Random pinning in a harmonic trellis lattice: the zero-point energy

Atoms of mass 1 on the infinite trellis lattice (the 3.3.3.4.4 tiling, of ladders joined by zigzag bonds) have one displacement x each. A site has 2 leg bonds, 1 rung bond and 2 zigzag bonds. A bond costs ½K(x_i − x_j)², with K = 2 (leg), 6 (rung) and 1 (zigzag), and each site has a tether x². Independently, with probability 1/3, each tether is removed.
Bound the quantum ground-state energy per atom, e, with ħ = 1.

Bounds and ranges, including those in percent, are rounded outwards (lower ends down, upper ends up). Gaps and other percentages come from the printed bounds.

Let ξ = 1 or 0 be the factor on a tether's stiffness, so that ξ_k = ⟨ξᵏ⟩ = 2/3 for every k ≥ 1. With D the force-constant matrix in mass-weighted coordinates, e = ½ tr √D per atom. This is 1.805504 to 1.805505 if every ξ = 1, and 1.639332 to 1.639385 if every ξ = 0. It is jointly concave in the ξ's and, as a trace norm, jointly convex in their square roots. By Jensen's inequality, the uniform crystal with ξ = 2/3 gives e ≤ 1.7537, and that with ξ = 4/9 = ⟨√ξ⟩² gives e ≥ 1.7174. Raising one ξ lowers D^(−1/2), and with it the slope of e in any other, so e is also concave in the probability. Two pure domains thus give e ≥ 2/3 × 1.805504 + 1/3 × 1.639332 ≥ 1.7501.

At most μ₀ = 1 mode per atom can have ω > 0. The moments μ_k = tr Dᵏ per atom are sums over closed walks on the atoms. Staying has the weight (12 + 2ξ)/m, and stepping along a bond −K/m. Using one tether j times brings a factor ξ_j:
μ₁ = 12 + 2ξ₁ = 40/3
μ₂ = 190 + 48ξ₁ + 4ξ₂ = 674/3
μ₃ = 3372 + 1140ξ₁ + 144ξ₂ + 8ξ₃ = 12700/3
μ₄ = 63414 + 26976ξ₁ + 4192ξ₂ + 368ξ₁² + 384ξ₃ + 16ξ₄ = 761606/9

Now 2e sums ω over the modes, and μ_k sums ω²ᵏ. By Hölder's inequality, e ≤ ½√(μ₀μ₁) ≤ 1.8258 and e ≥ ½√(μ₁³/μ₂) ≥ 1.6240. Polynomials that are nonnegative for ω ≥ 0 and have no odd power beyond ω, summed over the modes, do better:
(ω − 3)²(ω − 4)²(ω² + 14ω + 61) = ω⁶ − 62ω⁴ + 2245ω² − 8232ω + 8784 ≥ 0, so 16464e ≤ 8784μ₀ + 2245μ₁ − 62μ₂ + μ₃, or e ≤ 1.7628.
ω(ω − 3)²(ω − 5)²(79ω³ + 1264ω² + 7201ω + 15360) = 79ω⁸ − 5597ω⁶ + 145549ω⁴ − 2066175ω² + 3456000ω ≥ 0, so 6912000e ≥ 2066175μ₁ − 145549μ₂ + 5597μ₃ − 79μ₄, or e ≥ 1.7155.

Such polynomials with n double roots need the moments up to μ_2n, and the best roots are Gauss nodes. The moments are exact, from an expansion in the fluctuations of ξ with the listed number of terms.
n | μ_2n/μ_(2n−1) | terms | e ≥ | e ≤ | gap/upper bound | seconds from n − 1 to n
2 | 20.0 | 27 | 1.725 | 1.759 | 1.9% | 0.003
3 | 21.2 | 92 | 1.7436 | 1.7532 | 0.55% | 0.004
4 | 21.8 | 297 | 1.74901 | 1.75196 | 0.17% | 0.006
5 | 22.2 | 922 | 1.75053 | 1.75169 | 0.066% | 0.009
6 | 22.4 | 2808 | 1.75121 | 1.75161 | 0.023% | 0.03
8 | 22.8 | 24899 | 1.751518 | 1.751579 | 0.0035% | 0.2
10 | 22.9 | 213244 | 1.751566 | 1.751576 | 0.00057% | 2
In all, 1.751566 ≤ e ≤ 1.751576.

The random mixture lies 0.081% to 0.084% above two pure domains. At other probabilities, with n = 11:
probability | μ₁ | μ₂ | e ≥ | e ≤ | excess over domains
0.1 | 13.8 | 236.8 | 1.789426 | 1.789427 | 0.029% to 0.031%
0.25 | 13.5 | 229 | 1.765149 | 1.765152 | 0.066% to 0.068%
0.5 | 13 | 216 | 1.724190 | 1.724205 | 0.101% to 0.104%
0.75 | 12.5 | 203 | 1.682391 | 1.682473 | 0.087% to 0.096%
0.9 | 12.2 | 195.2 | 1.656649 | 1.656895 | 0.03% to 0.06%